Slicing a valley into transverse oscillators

(a) A particle in two dimensions has H = −∇² + V with V = x⁴/2 − 3x + (x² + 1/2)²y² (ħ²/2m = 1). E₀ is its lowest energy. Bound E₀ from below by solving for y at fixed x, and from above by a trial state.
(b) As in (a), with V = 2x⁴ − 3x + (x² + 1/2)²y².
(c) As in (a), with V = 3x⁴ − 3x + (x² + 1/2)²y².

Bounds are rounded outwards (lower ones down, upper ones up). Gaps and percentages come from the rounded numbers as printed.

(a) At fixed x the y oscillator has energy at least x² + 1/2. So E₀ is at least the lowest level of a particle on the line, for which now V = x⁴/2 + x² − 3x + 1/2. For real W(x), integrating ‖ψ′ + Wψ‖² by parts gives H = A†A + U, with A = d/dx + W and U = V + W′ − W². As A†A ≥ 0, E₀ ≥ inf U, and a number lies under U if the difference can be written with no negative term.

With W = ax², U = (1/2 − a²)x⁴ + x² + (2a − 3)x + 1/2, and inf U is largest near a = 0.707. For W = 2x²/3,
  W′ = 4x/3 and W² = 4x⁴/9
  U = x⁴/18 + x² − 5x/3 + 1/2
  U + 1/5 = x⁴/18 + x² − 5x/3 + 7/10 = (125/126)(x − 21/25)² + x⁴/18 + x²/126 ≥ 0
so E₀ ≥ −1/5 = −0.2.

With W = bx + a, U = x⁴/2 + (1 − b²)x² − (2ab + 3)x − a² + b + 1/2, and inf U is largest near a = −1.07 and b = 1.40. For W = 4x/3 − 1,
  W′ = 4/3 and W² = 16x²/9 − 8x/3 + 1
  U = x⁴/2 − 7x²/9 − x/3 + 5/6
  U − 1/5 = x⁴/2 − 7x²/9 − x/3 + 19/30 = (1/2)(x² − 1)² + (2/9)(x − 3/4)² + 1/120 ≥ 0
so E₀ ≥ 1/5 = 0.2.

With W = kx² + bx + a, U = (1/2 − k²)x⁴ − 2bkx³ + (−2ak − b² + 1)x² + (−2ab + 2k − 3)x − a² + b + 1/2, and inf U is largest near a = −0.979, b = 1.08 and k = 0.401. For W = 3x²/8 + 9x/8 − 1,
  W′ = 3x/4 + 9/8 and W² = 9x⁴/64 + 27x³/32 + 33x²/64 − 9x/4 + 1
  U = 23x⁴/64 − 27x³/32 + 31x²/64 + 5/8
  U − 761/1250 = 23x⁴/64 − 27x³/32 + 31x²/64 + 81/5000 = (x − 6/5)²[(1/128)(x + 6/5)² + 45x²/128] + x²/1600 ≥ 0
so E₀ ≥ 761/1250 > 0.60.

Upper bound, in the plane. Under ψ², let x and y be independent Gaussians with variances α and β, and means x₀ and 0. The Gaussian has ⟨H⟩ = 1/(4α) + 1/(4β) + x₀⁴/2 + 3x₀²α + 3α²/2 − 3x₀ + β(x₀⁴ + 6x₀²α + x₀² + 3α² + α + 1/4), and α = 3/10, β = 2/5 and x₀ = 3/5 give E₀ ≤ 5/6 + 5/8 − 6381/5000 + 2447/3125 = 18097/18750 < 0.97.

So 0.60 ≤ E₀ ≤ 0.97, a gap of 11% of the zero-point energy (3.35). Numerically (uncertified) E₀ ≈ 0.771. On the same scale the lower bounds −0.20, 0.20 and 0.60 miss it by 29%, 17% and 5.1%, and the upper by 5.9%. The problem on the line has its level near 0.686, so slicing causes 50% of the best lower bound's miss.

(b) At fixed x the y oscillator has energy at least x² + 1/2. So E₀ is at least the lowest level of a particle on the line, for which now V = 2x⁴ + x² − 3x + 1/2.

With W = ax², U = (2 − a²)x⁴ + x² + (2a − 3)x + 1/2, and inf U is largest near a = 1.41. For W = 4x²/3,
  W′ = 8x/3 and W² = 16x⁴/9
  U = 2x⁴/9 + x² − x/3 + 1/2
  U − 17/36 = 2x⁴/9 + x² − x/3 + 1/36 = (x − 1/6)² + 2x⁴/9 ≥ 0
so E₀ ≥ 17/36 > 0.47.

With W = bx + a, U = 2x⁴ + (1 − b²)x² − (2ab + 3)x − a² + b + 1/2, and inf U is largest near a = −0.854 and b = 1.76. For W = 9x/5 − 4/5,
  W′ = 9/5 and W² = 81x²/25 − 72x/25 + 16/25
  U = 2x⁴ − 56x²/25 − 3x/25 + 83/50
  U − 37/40 = 2x⁴ − 56x²/25 − 3x/25 + 147/200 = 2(x² − 7/12)² + (7/75)(x − 9/14)² + 1/63 ≥ 0
so E₀ ≥ 37/40 > 0.92.

With W = kx² + bx + a, U = (2 − k²)x⁴ − 2bkx³ + (−2ak − b² + 1)x² + (−2ab + 2k − 3)x − a² + b + 1/2, and inf U is largest near a = −0.702, b = 1.38 and k = 0.701. For W = 2x²/3 + 3x/2 − 3/4,
  W′ = 4x/3 + 3/2 and W² = 4x⁴/9 + 2x³ + 5x²/4 − 9x/4 + 9/16
  U = 14x⁴/9 − 2x³ − x²/4 + 7x/12 + 23/16
  U − 32/25 = 14x⁴/9 − 2x³ − x²/4 + 7x/12 + 63/400 = (14/9)(x² − 9x/14 − 3/10)² + (1/252)(x − 21/10)² + 23x²/630 ≥ 0
so E₀ ≥ 32/25 = 1.28.

Upper bound, in the plane. The Gaussian has ⟨H⟩ = 1/(4α) + 1/(4β) + 2x₀⁴ + 12x₀²α + 6α² − 3x₀ + β(x₀⁴ + 6x₀²α + x₀² + 3α² + α + 1/4), and α = 3/16, β = 1/2 and x₀ = 3/8 give E₀ ≤ 4/3 + 1/2 − 1143/2048 + 3529/8192 = 41927/24576 < 1.71.

So 1.28 ≤ E₀ ≤ 1.71, a gap of 13% of the zero-point energy (3.21). Numerically (uncertified) E₀ ≈ 1.590. On the same scale the lower bounds 0.47, 0.92 and 1.28 miss it by 35%, 21% and 9.7%, and the upper by 3.7%. The problem on the line has its level near 1.533, so slicing causes 18% of the best lower bound's miss.

(c) At fixed x the y oscillator has energy at least x² + 1/2. So E₀ is at least the lowest level of a particle on the line, for which now V = 3x⁴ + x² − 3x + 1/2.

With W = ax², U = (3 − a²)x⁴ + x² + (2a − 3)x + 1/2, and inf U is largest near a = 1.50. For W = x²,
  W′ = 2x and W² = x⁴
  U = 2x⁴ + x² − x + 1/2
  U − 1/4 = 2x⁴ + x² − x + 1/4 = (x − 1/2)² + 2x⁴ ≥ 0
so E₀ ≥ 1/4 = 0.25.

With W = bx + a, U = 3x⁴ + (1 − b²)x² − (2ab + 3)x − a² + b + 1/2, and inf U is largest near a = −0.789 and b = 1.90. For W = 2x − 3/4,
  W′ = 2 and W² = 4x² − 3x + 9/16
  U = 3x⁴ − 3x² + 31/16
  U − 19/16 = 3x⁴ − 3x² + 3/4 = 3(x² − 1/2)² ≥ 0
so E₀ ≥ 19/16 > 1.187.

With W = kx² + bx + a, U = (3 − k²)x⁴ − 2bkx³ + (−2ak − b² + 1)x² + (−2ab + 2k − 3)x − a² + b + 1/2, and inf U is largest near a = −0.628, b = 1.53 and k = 0.775. For W = 4x²/5 + 7x/5 − 3/5,
  W′ = 8x/5 + 7/5 and W² = 16x⁴/25 + 56x³/25 + x² − 42x/25 + 9/25
  U = 59x⁴/25 − 56x³/25 + 7x/25 + 77/50
  U − 3/2 = 59x⁴/25 − 56x³/25 + 7x/25 + 1/25 = (59/25)(x² − 28x/59 − 1/8)² + 69x²/1180 + 1/320 ≥ 0
so E₀ ≥ 3/2 = 1.5.

Upper bound, in the plane. The Gaussian has ⟨H⟩ = 1/(4α) + 1/(4β) + 3x₀⁴ + 18x₀²α + 9α² − 3x₀ + β(x₀⁴ + 6x₀²α + x₀² + 3α² + α + 1/4), and α = 1/5, β = 3/5 and x₀ = 3/10 give E₀ ≤ 5/4 + 5/12 − 1917/10000 + 23283/50000 < 1.941.

So 1.500 ≤ E₀ ≤ 1.941, a gap of 13% of the zero-point energy (3.27). Numerically (uncertified) E₀ ≈ 1.8527. On the same scale the lower bounds 0.250, 1.187 and 1.500 miss it by 49%, 20% and 11%, and the upper by 2.7%. The problem on the line has its level near 1.8046, so slicing causes 14% of the best lower bound's miss.